Rydberg blockade on a 13-site patch of the square lattice, at detuning Δ = 4

13 atoms sit on a square grid of spacing 1 (dots are empty):
  1  .  2
  3  4  5
  6  7  8
  9 10 11
 12  . 13
A radius of 1.6 blockades 28 pairs. No such pair may be doubly excited. In units of half the Rabi frequency, H = −Σ σˣᵢ − Δk on the allowed configurations, where k counts excited atoms and Δ = 4. Bound the lowest energy E₀.

Bounds, including those on Hψ/ψ, ⟨k⟩ and the cliques' levels, are rounded outwards (lower ones down, upper ones up). Widths come from the printed bounds.

Keeping the blockade only inside the cliques {1,3,4}, {2,5}, {6,7,9,10}, {8}, {11,13}, {12} enlarges the space, which can only lower the energy. Each clique is then a superatom whose drive grows as √size, with lowest level −(4 + √(16 + 4×4))/2 > −4.829, −(4 + √(16 + 4×3))/2 > −4.646, −(4 + √(16 + 4×2))/2 > −4.45 and −(4 + √(16 + 4×1))/2 > −4.237, so E₀ ≥ −4.829 − 4.646 − 2×4.45 − 2×4.237 = −26.849.

Off-diagonal elements are ≤ 0, so E₀ ≥ min Hψ/ψ for any ψ > 0 (Barta). The N(k) configurations with k excitations leave at most F(k) atoms free to be excited. Take ψ = 2.07ᵏ. Then Hψ/ψ (last column) is lowest for an excited set that leaves the most free:
k | N | such a set | its free atoms | F | −k/2.07 − 4k − 2.07F ≥
0 | 1 | {} | {1…13} | 13 | −26.91
1 | 13 | {1} | {2,5…13} | 10 | −25.19
2 | 50 | {1,2} | {6…13} | 8 | −25.53
3 | 76 | {1,2,12} | {6,7,8,11,13} | 5 | −23.8
4 | 50 | {1,2,6,12} | {8,11,13} | 3 | −24.15
5 | 13 | {1,2,6,8,12} | {13} | 1 | −24.49
6 | 1 | {1,2,6,8,12,13} | {} | 0 | −26.9
So this ψ gives E₀ ≥ −26.91. From above, ψ = 8.2ᵏ weights the rows by N×67.24ᵏ, mostly k = 5 (16.0%) and k = 6 (83.0%). The unrounded weights give ⟨k⟩ ≥ 5.8205, so E₀ ≤ −(4 + 2/8.2)⟨k⟩ ≤ −24.70.

Now let ψ be any function of k. Barta gives E₀ ≥ −25.61 if every ratio r(k) = ψ(k+1)/ψ(k) has F(k)r(k) ≤ 25.61 − 4k − k/r(k−1). Rounding each down:
  r(0) = 25.61/13 → 1.97
  r(1) = (25.61 − 4 − 1/1.97)/10 → 2.1102
  r(2) = (25.61 − 8 − 2/2.1102)/8 → 2.0827
  r(3) = (25.61 − 12 − 3/2.0827)/5 → 2.4339
  r(4) = (25.61 − 16 − 4/2.4339)/3 → 2.6555
  r(5) = (25.61 − 20 − 5/2.6555)/1 → 3.7271
and finally 25.61 − 24 − 6/3.7271 ≈ 0.00017 ≥ 0. This is a tridiagonal eigenproblem with squared off-diagonals (k+1)F(k) = 13, 20, 24, 20, 15, 6. Rayleigh's upper bound replaces F(k) by its mean (k+1)N(k+1)/N(k), giving 13, 2²×50/13 ≈ 15.4, 3²×76/50 ≈ 13.7, 4²×50/76 ≈ 10.5, 5²×13/50 ≈ 6.50, 6²×1/13 ≈ 2.77.

Or each excited atom brings its own factor:
atoms | neighbours | factor | true occupation ≈
1, 2, 12, 13 | 1: {3,4} | 3.9 | 0.95
3, 5, 9, 11 | 3: {1,4,6,7} | 0.42 | 0.0002
6, 8 | 6: {3,4,7,9,10} | 3.9 | 0.95
4, 10 | 4: {1,2,3,5,6,7,8} | 0.11 | <0.0001
7 | 7: {3,4,5,6,8,9,10,11} | 0.22 | 0.0002
Of the 204 configurations, none is worse than the first of these three:
  {4,10} excited, none free: −8 − 2/0.11 ≥ −26.182
  {3,5,10} excited, none free: −12 − 2/0.42 − 1/0.11 ≥ −25.853
  {1,2,7,12,13} excited, none free: −20 − 4/3.9 − 1/0.22 ≥ −25.572
So E₀ ≥ −26.182, against −26.91 with one factor.

Barta's and Rayleigh's bounds, each optimized separately, with parameters counted after symmetry and widths relative to the 1.41964 that driving provably gains below −24:
  ψ(k), from the two tridiagonal eigenvalues (6 parameters): [−25.6099, −24.7132], 63%
  a factor per excited atom (5 parameters): [−25.5378, −25.4195], 8.3%
  × a function of k (10 parameters): [−25.4345, −25.4195], 1.1%
  × a factor per free atom (14 parameters): [−25.41999, −25.41964], 0.025%
  × pair factors at distance 2 in the blockade graph (24 parameters): [−25.41984, −25.41964], 0.014%
  eigenvector (all 204 configurations): [−25.41965, −25.41964]

Eigenvectors also give E₀ ≥ −24.0043 at Δ = 3.75 and −26.8438 at 4.25. By concavity in Δ, the ground state's ⟨k⟩ lies between 4(25.41964 − 24.0043) = 5.66136 and 4(26.8438 − 25.41964) = 5.69664. So a measurement finds the one maximum independent set with probability ≥ ⟨k⟩ − 5 ≥ 0.66136 (numerically 0.72).